Is there a gap in a qubit chain with the moves 0011 ↔ 0110 and 1001 ↔ 1100?

Each site of an infinite chain has the states |0⟩, |1⟩, and H = Σhᵢ, where hᵢ acts on 4 consecutive sites as P₁ + P₂ + 2P₃, with orthogonal projectors on
P₁: 2|0011⟩ − |0110⟩
P₂: 2|1001⟩ + |1100⟩
P₃: the span of |0100⟩, |0101⟩, |1011⟩
Bound Δ, the infimum of the positive spectrum over all finite defects and domain walls between zero-energy states.

All bounds are rounded outwards (lower ones down, upper ones up). The percentage width comes from the printed bounds, as does the percentage after “at least”, which is rounded down.

The moves conserve the count N(1). Up to period 3, the repeating patterns on which no term acts are 0 and 1.

Upper bounds. H maps a finite defect in such patterns only to other shapes and positions of it, and any positive level among these is at least Δ (z is the Bloch phase per step, tried at ±1). A search of hundreds of defects for low levels gave these examples:
- …000 1 000… cannot move. On it H = 2.
- …111 00 111… and …111 0110 111… form a closed class, which travels in steps of 1. On it 5H = [[9+2z+2z⁻¹,−2], [−2,21]]. At z = −1 the lowest level is (13 − 2√17)/5 ≤ 0.9508.
- …000 11 000… and …000 1001 000… form a closed class, which travels in steps of 1. On it 5H = [[6−2z−2z⁻¹,2], [2,24]]. At z = 1 the lowest level is (13 − 5√5)/5 ≤ 0.3640.
- …111 000… reaches more than 1000 shapes. Keeping 3, 10, 40, 200, 1000 of them, always adding the narrowest neighbour (widths up to 4, 6, 8, 11, 13), and minimizing ⟨H²⟩/⟨H⟩, which ignores zero modes, gives Δ ≤ 0.1455, 0.14257, 0.142122, 0.142116, 0.142116.

On 5 sites, h₁+h₂ splits the strings on which it acts into connected classes:
00011 00110 01001 01100: [[4,−2,0,0], [−2,5,0,−2], [0,0,14,2], [0,−2,2,2]]/5, characteristic polynomial 125x⁴ − 625x³ + 900x² − 400x + 32, eigenvalues 0.102, 0.625, 1.41, 2.87
00100 (and 7 more with this spectrum): 2
00111 01101 (and 1 more with this spectrum): [[4,−2], [−2,1]]/5, eigenvalues 0, 1
01011: 4
10011 10110 11001 11100: [[8,−2,2,0], [−2,11,0,0], [2,0,5,2], [0,0,2,1]]/5, characteristic polynomial 125x⁴ − 625x³ + 975x² − 475x + 8, eigenvalues 0.0175, 0.927, 1.63, 2.43

On 7 sites, h₁+h₂+h₃+h₄ has these lowest classes:
0001110 0011010 0100011 0100110 0101001 0101100 0110010 0111000: [[4,−2,0,0,0,0,0,0], [−2,5,0,0,0,0,−2,0], [0,0,14,−2,0,0,0,0], [0,0,−2,19,0,−2,2,0], [0,0,0,0,24,2,0,0], [0,0,0,−2,2,22,0,0], [0,−2,0,2,0,0,6,2], [0,0,0,0,0,0,2,1]]/5, eigenvalues 0.0264, 0.440, 1.05, 1.61, …
the 9 strings connected to 0001111: eigenvalues 0.0204, 0.694, 0.726, 1.00, …
the 9 strings connected to 1000011: eigenvalues 0.142, 0.152, 0.440, 1.16, …
1001000 1100000 (and 1 more with this spectrum): [[14,2], [2,1]]/5, characteristic polynomial 5x² − 15x + 2, eigenvalues (15 − √185)/10, (15 + √185)/10
the 9 strings connected to 1001011: eigenvalues 0.0189, 0.727, 1.08, 1.33, …
1001111 1011011 1100111 1101101 1110011 1110110 1111001 1111100: [[8,−2,2,0,0,0,0,0], [−2,21,0,0,0,0,0,0], [2,0,9,−2,2,0,0,0], [0,0,−2,11,0,0,0,0], [0,0,2,0,9,−2,2,0], [0,0,0,0,−2,11,0,0], [0,0,0,0,2,0,5,2], [0,0,0,0,0,0,2,1]]/5, eigenvalues 0.0186, 0.897, 1.18, 1.66, …

Lower bounds. Let εₘ be the least nonzero level of m consecutive terms with open ends. Terms more than 3 apart commute, so their products are ≥ 0, and ‖h‖ ≤ 2. Squaring the block and adding its translates, as Knabe did, then gives Δ ≥ (mεₘ − 3² × 2)/(m − 3), which no length below makes positive. More flexibly, a semidefinite program makes Σᵢⱼhᵢhⱼ/(m − |i − j|) − γΣhᵢ/m + Y⊗1 − 1⊗Y ≥ 0 on the block, where Y acts on the excited states of m − 1 terms, within each class of strings that they connect. Over all translates Y cancels and only distant products are missing, so H² ≥ γH and Δ ≥ γ.
m | largest matrix | εₘ ≥ | in the class of | unknowns in Y | γ | seconds
4 | 9 | 0.0185 | 1001111 | 113 | 0.1394 | 0.3
5 | 18 | 0.0185 | 10011111 | 374 | 0.14169 | 0.6
6 | 36 | 0.0185 | 100111111 | 1262 | 0.142085 | 2
7 | 59 | 0.0185 | 1001111111 | – | not run | 0.1
8 | 98 | 0.0185 | 10011111111 | – | not run | 0.3
9 | 196 | 0.0185 | 100111111111 | – | not run | 0.7

What mattered at m = 6. Each version of that inequality is limited by a worst block state (uncertified), whose products at distance 0, 1, … add up to about the best γ, in units of its energy. With Y = 0 it has 1, 70, 1, 21, 7, ≈0% of its energy on successive terms, whereas Y forces equal shares.
version | % of its energy in the leading parts of h | products by distance | γ
Y = 0 | P₂: 77, P₃: 22, P₁: 1 | 1.216, 0.309, −1.470, −0.644, 0.013, 0.0001 | none
no products beyond distance 3 | P₂: 70, P₃: 29, P₁: 1 | 1.290, −0.074, −1.131, 0.057 | 0.14156
full | P₂: 70, P₃: 29, P₁: 1 | 1.289, −0.075, −1.131, 0.059, 0.0002, 0.0002 | 0.142085

So 0.142085 ≤ Δ ≤ 0.142116, a width of 0.022% of the upper bound. The level ε₉ ≤ 0.0186, with ≈0, ≈0, ≈0, ≈0, ≈0, <1, 3, 52, 45% of its energy on successive terms, lies at least 86% below Δ: the ends put it inside the bulk gap.